Closed-walk bounds for the Γ-matrix Kitaev model on a four-coordinated trigonal net, K = (1, 1)

Spins 3/2, each with five anticommuting Hermitian matrices Γ that square to 1, sit on an infinite four-coordinated trigonal net. Its 3D cell has three sites (A1 to A3), and A2(−1,0,1) is A2 shifted by (−1,0,1) cells. Each cell's six bonds form two symmetry classes:
class 1, K₁ = 1: A1–A2(−1,0,1), A1–A3(−1,0,−1), A2–A3 (making chains)
class 2, K₂ = 1: A1–A2, A1–A3(0,1,0), A2–A3(0,1,−1) (making chains)
A site uses a different Γ for each of its bonds in H = Σ K ΓᵢΓⱼ. Bound the ground-state energy per site, e, without assuming a flux sector.

Bounds are rounded outwards (lower ones down, upper ones up). Gaps come from the printed bounds.

Kitaev's mapping turns H into free Majorana fermions with conserved bond signs uᵢⱼ = −uⱼᵢ = ±1. For the best signs, e = −⟨|ε|⟩/2, averaged over the eigenvalues ε of Mᵢⱼ = iKuᵢⱼ. Row sums show |ε| ≤ 4. The moments μₙ = ⟨εⁿ⟩ count closed walks, and odd loops cancel against their reverses. Let w₁, w₂, w₃, w₄ be the mean product of iu around these loops, from −1 (π flux) to 1:
w₁: A1–A2–A3(0,1,−1)–A1(1,1,0)–A2(0,1,1)–A1(0,1,1)–A3(−1,1,0)–A2(−1,0,1), six octagons a cell
w₂: A1–A2–A3–A1(1,0,1)–A2(0,0,2)–A1(0,0,2)–A3(−1,0,1)–A2(−1,0,1), three octagons a cell
w₃: A1–A2–A3(0,1,−1)–A2(0,1,−1)–A1(0,1,−1)–A2(−1,1,0)–A3(−1,1,0)–A2(−1,0,1), three octagons a cell
w₄: A1–A2–A1(1,0,−1)–A3(1,1,−1)–A2(1,0,0)–A1(1,0,0)–A2(0,0,1)–A3(0,1,0), three octagons a cell
With ΣK² = 4 at A1,
  μ₂ = 4
  μ₄ = 28
  μ₆ = 232
  μ₈ = 2092 + 32w₁ + 16w₂ + 16w₃ + 16w₄
  μ₁₀ = 19864 + 960w₁ + 480w₂ + 480w₃ + 480w₄ + 80v
where −1 ≤ v ≤ 1 averages the twelve further loops a cell that 10 steps can trace.

Cauchy–Schwarz gives e ≥ −√μ₂/2 ≥ −1.0000. An even polynomial that touches t = |ε| from above at 1 and 3 uses more:
  171 + 235t² − 23t⁴ + t⁶ − 384t = (t − 1)²(t − 3)²(19 + 8t + t²) ≥ 0.
Averaging gives 384⟨|ε|⟩ ≤ 699 for any flux. So e ≥ −233/256 > −0.9102.

For a trial sector, take u = 1 along each bond as listed, but −1 on A2–A3, A1–A3(0,1,0) and A1(0,0,1)–A2(0,0,1), repeated by (1,0,0), (0,1,0) and (0,0,2). Then w₁ = −1, w₂ = −1, w₃ = 1 and w₄ = −1, and this sector has μ₄ = 28 and μ₆ = 232. Hölder's inequality gives e ≤ −√(μ₂³/μ₄)/2 ≤ −0.7559, and polynomials under |ε| of degree 8, 12 and 32 give −0.8471, −0.8627 and −0.8795. An uncertified band sum is −0.8826.

Any even polynomial above |ε| on [0, 4] bounds e from below once every loop is given its worst flux. A linear program picks one of each degree, and Sturm's theorem checks it. An entry keeps the bound of an earlier polynomial, of the same or a lower degree, where that is higher. The last two columns describe the uncertified optimum, and like the gap they use the loop relations.
degree | loop types | e ≥ | with loop relations | relative gap to −0.8795 | touches at t | w₁, w₂, w₃, w₄
2 | 0 | −1.0000 | −1.0000 | 14% | 2.0 | –
4 | 0 | −0.9533 | −0.9533 | 8.4% | 1.7, 4.0 | –
6 | 0 | −0.9071 | −0.9071 | 3.1% | 1.2, 2.9 | –
8 | 4 | −0.9055 | −0.9035 | 2.7% | 1.1, 2.9, 4.0 | −1, −1, 1, −1
10 | 8 | −0.8945 | −0.8945 | 1.7% | 0.9, 2.1, 3.1 | −0.91, −0.91, 0.81, −0.91
12 | 41 | −0.8945 | −0.8926 | 1.5% | 0.8, 2.0, 3.0, 4.0 | −0.88, −0.88, 0.76, −0.88
14 | 211 | −0.8945 | −0.8903 | 1.2% | 0.8, 2.0, 2.6, 3.1 | −0.29, −0.29, −0.29, −0.29
Loops of types 1 and 2 merge into one of type 3, whose sign is their product. That relation requires −w₁ − w₂ − w₃ ≤ 1. Without the relations, the optimum at degree 8 has w₁ = −1, w₂ = −1 and w₃ = −1, which makes the left side 3.

The best lower bound is the table's entry for degree 14 with loop relations, from a separate polynomial that isn't printed. So −0.8903 ≤ e ≤ −0.8795. The 0.0108 between the bounds is too wide for this energy argument to fix the sign of w₁, w₂ or w₃. Only w₁, w₂ and w₃ were tested in this way.